A rational local energy for a sextic potential in three dimensions

(a) A particle in three dimensions has H = −∇² + V with V = 2r⁶ + r⁴ + r²/4 (ħ²/2m = 1). E₀ is its lowest energy. Bound E₀ by Barta's inequality, with a polynomial factor in the positive function, and by a trial state.
(b) As in (a), with V = 2r⁶ + 2r⁴ + r²/4.
(c) As in (a), with V = 2r⁶ + 4r⁴ + r²/4.

Bounds are rounded outwards (lower ones down, upper ones up). Gaps and percentages come from the rounded numbers as printed.

(a) The ground state has no node, so work among radial states. Here ∇²ψ = ψ″ + 2ψ′/r, with weight r².

If ψ > 0 and U = Hψ/ψ, the energy of any gψ is ∫ψ²(g′² + Ug²) with the same weight, so E₀ ≥ inf U.

Take ψ = φ = e^(−r²). Then
  ψ′/φ = −2r
  ∇²ψ/φ = 4r² − 6
  U = 2r⁶ + r⁴ − 15r²/4 + 6
  U − 9/2 = 2r⁶ + r⁴ − 15r²/4 + 3/2 = (r² − 2/3)²(2r² + 623/192) + (27/64)(r² − 10/27)² ≥ 0
so E₀ ≥ 9/2 = 4.5.

Take ψ = (1 + 3r²/4)φ with φ = e^(−13r²/8). Then
  ψ′/φ = −39r³/16 − 7r/4
  ∇²ψ/φ = 507r⁴/64 − 13r²/2 − 21/4
  U = (3r⁸/2 + 11r⁶/4 − 431r⁴/64 + 27r²/4 + 21/4)/(1 + 3r²/4)
  (3r² + 4)(U − 41/8) = 6r⁸ + 11r⁶ − 431r⁴/16 + 93r²/8 + 1/2 = (r² − 4/5)²(6r⁴ + 2575r²/128 + 25/32) + 309r⁶/640 + 503r⁴/800 ≥ 0
so E₀ ≥ 41/8 = 5.125.

Take ψ = (1 + 13r²/10 + 9r⁴/10)φ with φ = e^(−23r²/10). Then
  ψ′/φ = −207r⁵/50 − 119r³/50 − 2r
  ∇²ψ/φ = 4761r⁶/250 − 2254r⁴/125 − 27r²/10 − 6
  U = (9r¹⁰/5 + 7r⁸/2 − 15519r⁶/1000 + 19357r⁴/1000 + 59r²/20 + 6)/(1 + 13r²/10 + 9r⁴/10)
  (9r⁴ + 13r² + 10)(U − 111/20) = 18r¹⁰ + 35r⁸ − 15519r⁶/100 + 7181r⁴/50 − 853r²/20 + 9/2 = (r² − 1)²[(r² − 1/4)²(18r² + 72) + 8r⁴ + 49r²/40] + 123r⁶/50 + 41r⁴/50 ≥ 0
so E₀ ≥ 111/20 = 5.55.

Upper bound. The mean energy of any trial state is at least E₀. The state ψ = e^(−ar²/2) has ⟨rⁿ⁺²⟩/⟨rⁿ⟩ = (n + 3)/(2a), and kinetic energy 3a/2. So ⟨H⟩ = 3a/2 + 105/(4a³) + 15/(4a²) + 3/(8a), which has a minimum near a = 2.88, and a = 3 gives E₀ ≤ 9/2 + 35/36 + 5/12 + 1/8 = 433/72 < 6.014.

A more flexible state does better. Take ψ = (1 + 4r²/3)φ with φ = e^(−2r²), so that ψ′/φ = −16r³/3 − 4r/3. Averaging over the normalized φ², ⟨rⁿ⁺²⟩/⟨rⁿ⟩ = (n + 3)/8, so ⟨r²⟩ = 3/8, ⟨r⁴⟩ = 15/64, ⟨r⁶⟩ = 105/512, ⟨r⁸⟩ = 945/4096 and ⟨r¹⁰⟩ = 10395/32768. Then
  norm = ⟨16r⁴/9 + 8r²/3 + 1⟩ = 5/12 + 1 + 1 = 29/12
  kinetic = ⟨256r⁶/9 + 128r⁴/9 + 16r²/9⟩ = 35/6 + 10/3 + 2/3 = 59/6
  potential = ⟨32r¹⁰/9 + 64r⁸/9 + 46r⁶/9 + 5r⁴/3 + r²/4⟩ = 1155/1024 + 105/64 + 805/768 + 25/64 + 3/32 = 13213/3072
and E₀ ≤ (59/6 + 13213/3072)/(29/12) = 43421/7424 < 5.849.

So 5.550 ≤ E₀ ≤ 5.849, a gap of 5.1% of the zero-point energy. Numerically (uncertified) E₀ ≈ 5.8123. On the same scale the lower bounds 4.500, 5.125 and 5.550 miss it by 23%, 12% and 4.5%, and the upper bounds 6.014 and 5.849 by 3.5% and 0.63%.

(b) Take ψ = φ = e^(−r²). Then
  ψ′/φ = −2r
  ∇²ψ/φ = 4r² − 6
  U = 2r⁶ + 2r⁴ − 15r²/4 + 6
  U − 29/6 = 2r⁶ + 2r⁴ − 15r²/4 + 7/6 = 2r²(r² − 1/2)² + 4(r² − 17/32)² + 29/768 ≥ 0
so E₀ ≥ 29/6 > 4.833.

Take ψ = (1 + 3r²/4)φ with φ = e^(−7r²/4). Then
  ψ′/φ = −21r³/8 − 2r
  ∇²ψ/φ = 147r⁴/16 − 49r²/8 − 6
  U = (3r⁸/2 + 7r⁶/2 − 7r⁴ + 51r²/8 + 6)/(1 + 3r²/4)
  (3r² + 4)(U − 45/8) = 6r⁸ + 14r⁶ − 28r⁴ + 69r²/8 + 3/2 = (r² − 3/4)²(6r⁴ + 23r² + 13/8) + (3/2)(r² − 5/8)² ≥ 0
so E₀ ≥ 45/8 = 5.625.

Take ψ = (1 + 4r²/3 + 11r⁴/12)φ with φ = e^(−29r²/12). Then
  ψ′/φ = −319r⁵/72 − 25r³/9 − 13r/6
  ∇²ψ/φ = 9251r⁶/432 − 3799r⁴/216 − 41r²/12 − 13/2
  U = (11r¹⁰/6 + 9r⁸/2 − 446r⁶/27 + 4303r⁴/216 + 11r²/3 + 13/2)/(1 + 4r²/3 + 11r⁴/12)
  (11r⁴ + 16r² + 12)(U − 121/20) = 22r¹⁰ + 54r⁸ − 1784r⁶/9 + 31051r⁴/180 − 264r²/5 + 27/5 = (r² − 1/4)²[22r²(r² − 1)² + 109(r² − 7/8)² + 119r²/72 + 4151/2880] + 523r²/5760 + 271/2880 ≥ 0
so E₀ ≥ 121/20 = 6.05.

Upper bound. The state ψ = e^(−ar²/2) has ⟨rⁿ⁺²⟩/⟨rⁿ⟩ = (n + 3)/(2a), and kinetic energy 3a/2. So ⟨H⟩ = 3a/2 + 105/(4a³) + 15/(2a²) + 3/(8a), which has a minimum near a = 3.04, and a = 3 gives E₀ ≤ 9/2 + 35/36 + 5/6 + 1/8 = 463/72 < 6.431.

A more flexible state does better. Take ψ = (1 + 3r²/2)φ with φ = e^(−9r²/4), so that ψ′/φ = −27r³/4 − 3r/2. Averaging over the normalized φ², ⟨rⁿ⁺²⟩/⟨rⁿ⟩ = (n + 3)/9, so ⟨r²⟩ = 1/3, ⟨r⁴⟩ = 5/27, ⟨r⁶⟩ = 35/243, ⟨r⁸⟩ = 35/243 and ⟨r¹⁰⟩ = 385/2187. Then
  norm = ⟨9r⁴/4 + 3r² + 1⟩ = 5/12 + 1 + 1 = 29/12
  kinetic = ⟨729r⁶/16 + 81r⁴/4 + 9r²/4⟩ = 105/16 + 15/4 + 3/4 = 177/16
  potential = ⟨9r¹⁰/2 + 21r⁸/2 + 137r⁶/16 + 11r⁴/4 + r²/4⟩ = 385/486 + 245/162 + 4795/3888 + 55/108 + 1/12 = 5353/1296
and E₀ ≤ (177/16 + 5353/1296)/(29/12) = 9845/1566 < 6.287.

So 6.050 ≤ E₀ ≤ 6.287, a gap of 3.8% of the zero-point energy. Numerically (uncertified) E₀ ≈ 6.2557. On the same scale the lower bounds 4.833, 5.625 and 6.050 miss it by 23%, 10% and 3.3%, and the upper bounds 6.431 and 6.287 by 2.8% and 0.50%.

(c) Take ψ = φ = e^(−3r²/2). Then
  ψ′/φ = −3r
  ∇²ψ/φ = 9r² − 9
  U = 2r⁶ + 4r⁴ − 35r²/4 + 9
  U − 11/2 = 2r⁶ + 4r⁴ − 35r²/4 + 7/2 = 2r²(r² − 3/4)² + 7(r² − 79/112)² + 31/1792 ≥ 0
so E₀ ≥ 11/2 = 5.5.

Take ψ = (1 + 4r²/5)φ with φ = e^(−19r²/10). Then
  ψ′/φ = −76r³/25 − 11r/5
  ∇²ψ/φ = 1444r⁴/125 − 171r²/25 − 33/5
  U = (8r⁸/5 + 26r⁶/5 − 919r⁴/125 + 709r²/100 + 33/5)/(1 + 4r²/5)
  (4r² + 5)(U − 32/5) = 8r⁸ + 26r⁶ − 919r⁴/25 + 197r²/20 + 1 = (r² − 3/5)²(8r⁴ + 178r²/5 + 25/9) + 68r⁴/225 + 551r²/1500 ≥ 0
so E₀ ≥ 32/5 = 6.4.

Take ψ = (1 + 29r²/20 + r⁴)φ with φ = e^(−53r²/20). Then
  ψ′/φ = −53r⁵/10 − 737r³/200 − 12r/5
  ∇²ψ/φ = 2809r⁶/100 − 35139r⁴/2000 − 1141r²/200 − 36/5
  U = (2r¹⁰ + 69r⁸/10 − 501r⁶/25 + 5483r⁴/250 + 1191r²/200 + 36/5)/(1 + 29r²/20 + r⁴)
  (20r⁴ + 29r² + 20)(U − 171/25) = 40r¹⁰ + 138r⁸ − 2004r⁶/5 + 7546r⁴/25 − 3963r²/50 + 36/5 = (r² − 1/5)²[40r²(r² − 1)² + 234(r² − 476/585)² + 7126/2925] + 2(r² − 671/1000)² + 2559/500000 ≥ 0
so E₀ ≥ 171/25 = 6.84.

Upper bound. The state ψ = e^(−ar²/2) has ⟨rⁿ⁺²⟩/⟨rⁿ⟩ = (n + 3)/(2a), and kinetic energy 3a/2. So ⟨H⟩ = 3a/2 + 105/(4a³) + 15/a² + 3/(8a), which has a minimum near a = 3.32, and a = 7/2 gives E₀ ≤ 21/4 + 30/49 + 60/49 + 3/28 = 705/98 < 7.20.

So 6.84 ≤ E₀ ≤ 7.20, a gap of 5.1% of the zero-point energy. Numerically (uncertified) E₀ ≈ 7.014. On the same scale the lower bounds 5.50, 6.40 and 6.84 miss it by 22%, 8.8% and 2.5%, and the upper by 2.7%.